Is there a bond in the 10mδ state of LiHe⁴⁺?

An electron in ℝ³ has H = −½Δ − 3/r_A − 2/r_B in atomic units, with A and B fixed R apart. In ξ = (r_A+r_B)/R and η = (r_B−r_A)/R, the level that becomes 10m in the united atom, 10mδ, has axial angular momentum m = 2, no node in ξ and 7 nodes in η. With its energy E(R), does W = E + 6/R have a well, or dip under its limit at infinite R?

Bounds are rounded outwards (lower ones down, upper ones up), with distances after "good to" rounded up. The percentage and the limit on t come from the printed numbers, and are rounded down.

The levels 3dδ, 4fδ, … differ only in η nodes and never cross. At large R the first 7 go to A's n = 3 to 7 and B's n = 3 to 4, so 10mδ ends at −2/25 on B, with n = 5 and parabolic numbers n₁ = 0, n₂ = 2. There W ≈ −2/25 + 3/R − 45/(2R²) (uncertified), which repels at long range through the charges 3 and 1 of the fragments.

With E = −2p²/R², 2r_Ar_B(H−E) is the sum of X = −∂(ξ²−1)∂ + 4/(ξ²−1) + p²(ξ²−1) − 5Rξ on ξ > 1 and Y = −∂(1−η²)∂ + 4/(1−η²) + p²(1−η²) − Rη on |η| < 1. X's lowest eigenvalue α and Y's eighth β grow with p and cancel at the level, so 10mδ lies above a trial energy exactly when α + β > 0 there. On Laguerre and Legendre series, X and Y are diagonal plus a sum of squares. Dropping the squares beyond a cut gives exact floors under α and β, and zeroing the coefficients beyond it gives ceilings. At R = 62, cuts at N Laguerre and L Legendre terms give:
N | L | W ≥ | W ≤ | above −2/25?
2 | 9 | −0.2153 | −0.0140 | undecided
2 | 11 | −0.1172 | −0.0238 | undecided
2 | 13 | −0.0742 | −0.0297 | yes
2 | 15 | −0.0444 | −0.0340 | yes
3 | 17 | −0.0385 | −0.0361 | yes
3 | 19 | −0.0370 | −0.0366 | yes

By the virial theorem the product RE falls as R grows, with slope −⟨−½Δ⟩. So a floor under E at R keeps W ≥ −2/25 inwards as far as (RE + 6)/(−2/25). From R = 200:
E(200) ≥ −0.0956, so RW ≥ 200×(−0.0956) + 6 = −13.12, good to 164.
E(164) ≥ −0.0992, so RW ≥ 164×(−0.0992) + 6 = −10.2688, good to 129.
E(129) ≥ −0.105, so RW ≥ 129×(−0.105) + 6 = −7.545, good to 95.
E(95) ≥ −0.115, so RW ≥ 95×(−0.115) + 6 = −4.925, good to 62.
E(62) ≥ −0.134, so RW ≥ 62×(−0.134) + 6 = −2.308, good to 29.
E(29) ≥ −0.157, so RW ≥ 29×(−0.157) + 6 = 1.447, which isn't negative.
These 6 steps (70 ms) prove W ≥ −2/25 for all R ≤ 200. They exclude neither a well above −2/25 nor one beyond 200. The 3/R alone would allow steps of 3/(2/25) ≈ 37.5; the first is 36, and the shortest but the last 33.

At R = 62, E ≤ −0.13342 lies at least 0.0534 under −2/25, which is at least 55.1% of the repulsion 6/62. Multiplying both charges by t and dividing R by t multiplies E by t² and the repulsion by t³, so 10mδ would dip under its limit for t < 0.551.